Masses 1, 2, 4 and 5 with charges 2, 2, 1 and 3 in a 2D trap, at coupling 0.2

In the 2D continuum (ħ = 1), with no exchange symmetry imposed,
H = p₁²/2 + p₂²/4 + p₃²/8 + p₄²/10 + r₁² + r₂² + r₃²/2 + 3r₄²/2 + 0.8/r₁₂ + 0.4/r₁₃ + 1.2/r₁₄ + 0.4/r₂₃ + 1.2/r₂₄ + 0.6/r₃₄.
Bound the lowest energy E.

Final and intermediate bounds are rounded outwards (lower ones down, upper ones up), with their coefficients rounded in the safe direction. Gaps come from the printed bounds.

1. No repulsion. Dropping the positive repulsion leaves independent oscillators, so E ≥ (√2 + 1 + 1/2 + √15/5) ≥ 3.688.

2. Tangents. By convexity in r², g/r ≥ 3g/(2d) − gr²/(2d³):
d = 1.4: 0.8/r₁₂ ≥ 0.8571 − 0.292r₁₂²/2
d = 1.4: 0.4/r₁₃ ≥ 0.4285 − 0.146r₁₃²/2
d = 1.3: 1.2/r₁₄ ≥ 1.3846 − 0.547r₁₄²/2
d = 1.3: 0.4/r₂₃ ≥ 0.4615 − 0.183r₂₃²/2
d = 1.2: 1.2/r₂₄ ≥ 1.5 − 0.695r₂₄²/2
d = 1.2: 0.6/r₃₄ ≥ 0.75 − 0.348r₃₄²/2
The potential is then at least 5.3817 + Σ Kᵢⱼrᵢ·rⱼ/2, with K = [1.015, 0.292, 0.146, 0.547; 0.292, 0.83, 0.183, 0.695; 0.146, 0.183, 0.323, 0.348; 0.547, 0.695, 0.348, 1.41].

3. A sum of squares. For symmetric B and the mass matrix M, Σ ‖(∇ⱼ + (Br)ⱼ)ψ‖²/(2mⱼ) ≥ 0 says that the kinetic energy plus r·BM⁻¹Br/2 is at least Σ Bᵢᵢ/mᵢ. B = [0.98, 0.16, 0.09, 0.34; 0.16, 1.2, 0.14, 0.59; 0.09, 0.14, 1.03, 0.38; 0.34, 0.59, 0.38, 2.32] leaves
K − BM⁻¹B = [0.016655, −0.00407, −0.002415, 0.00029; −0.00407, 0.00988, 0.00371, −0.00046; −0.002415, 0.00371, 0.010995, 0.00193; 0.00029, −0.00046, 0.00193, 0.00777],
which is diagonally dominant, hence nonnegative. Dropping it, E ≥ 5.3817 + (0.98 + 1.2/2 + 1.03/4 + 2.32/5) ≥ 7.683.

4. A Gaussian trial state. In exp(−r·Cr/20), ⟨pᵢ²⟩ = Cᵢᵢ/10, and each Cartesian component has the covariance 5C⁻¹. A component of rᵢⱼ has the variance σ² = 5(C⁻¹ᵢᵢ + C⁻¹ⱼⱼ − 2C⁻¹ᵢⱼ), and ⟨1/rᵢⱼ⟩ = √(π/2)/σ. Take C = [9, 2, 1, 4; 2, 11, 2, 6; 1, 2, 9, 4; 4, 6, 4, 22], whose leading minors are 9, 95, 816, 13792, with C⁻¹ = [1686, −160, −38, −256; −160, 1504, −160, −352; −38, −160, 1686, −256; −256, −352, −256, 816]/13792.
Kinetic energy: 0.05(9 + 11/2 + 9/4 + 22/5) = 1.0575
Trap: 5(2·1686 + 2·1504 + 1686 + 3·816)/13792 ≤ 3.8117
Repulsion: √(1379.2π)·(0.8/√3510 + 0.4/√3448 + 1.2/√3014 + 0.4/√3510 + 1.2/√3024 + 0.6/√3014) ≤ 5.3763
So E ≤ 1.0575 + 3.8117 + 5.3763 ≤ 10.246.

Result: 7.683 ≤ E ≤ 10.246. The gap is 39.1% of the trial energy's rise above step 1, 6.558.

Second case. With no exchange symmetry imposed,
H = p₁²/2 + p₂²/4 + p₃²/8 + p₄²/10 + r₁² + r₂² + r₃²/2 + 3r₄²/2 + 2/r₁₂ + 1/r₁₃ + 3/r₁₄ + 1/r₂₃ + 3/r₂₄ + 1.5/r₃₄.

1. No repulsion. Dropping the positive repulsion leaves independent oscillators, so E ≥ (√2 + 1 + 1/2 + √15/5) ≥ 3.68.

2. Tangents. By convexity in r², g/r ≥ 3g/(2d) − gr²/(2d³):
d = 1.7: 2/r₁₂ ≥ 1.764 − 0.408r₁₂²/2
d = 1.7: 1/r₁₃ ≥ 0.882 − 0.204r₁₃²/2
d = 1.7: 3/r₁₄ ≥ 2.647 − 0.611r₁₄²/2
d = 1.7: 1/r₂₃ ≥ 0.882 − 0.204r₂₃²/2
d = 1.6: 3/r₂₄ ≥ 2.812 − 0.733r₂₄²/2
d = 1.6: 1.5/r₃₄ ≥ 1.406 − 0.367r₃₄²/2
The potential is then at least 10.393 + Σ Kᵢⱼrᵢ·rⱼ/2, with K = [0.777, 0.408, 0.204, 0.611; 0.408, 0.655, 0.204, 0.733; 0.204, 0.204, 0.225, 0.367; 0.611, 0.733, 0.367, 1.289].

3. A sum of squares. B = [0.83, 0.26, 0.14, 0.41; 0.26, 0.98, 0.16, 0.68; 0.14, 0.16, 0.77, 0.42; 0.41, 0.68, 0.42, 2.05] leaves
K − BM⁻¹B = [0.01578, 0.00344, 0.00561, −0.0005; 0.00344, 0.00832, 0.00128, −0.0024; 0.00561, 0.00128, 0.009095, 0.00215; −0.0005, −0.0024, 0.00215, 0.0051],
which is diagonally dominant, hence nonnegative. Dropping it, E ≥ 10.393 + (0.83 + 0.98/2 + 0.77/4 + 2.05/5) ≥ 12.31.

4. A Gaussian trial state. Take C = [7, 3, 2, 5; 3, 9, 2, 7; 2, 2, 6, 4; 5, 7, 4, 17], whose leading minors are 7, 54, 284, 2760, with C⁻¹ = [524, −76, −80, −104; −76, 464, −20, −164; −80, −20, 560, −100; −104, −164, −100, 284]/2760.
Kinetic energy: 0.05(7 + 9/2 + 6/4 + 17/5) = 0.82
Trap: 5(2·524 + 2·464 + 560 + 3·284)/2760 ≤ 6.138
Repulsion: √(276π)·(2/√1140 + 1/√1244 + 3/√1016 + 1/√1064 + 3/√1076 + 1.5/√1044) ≤ 10.314
So E ≤ 0.82 + 6.138 + 10.314 ≤ 17.28.

Result: 12.31 ≤ E ≤ 17.28. The gap is 36.5% of the trial energy's rise above step 1, 13.6.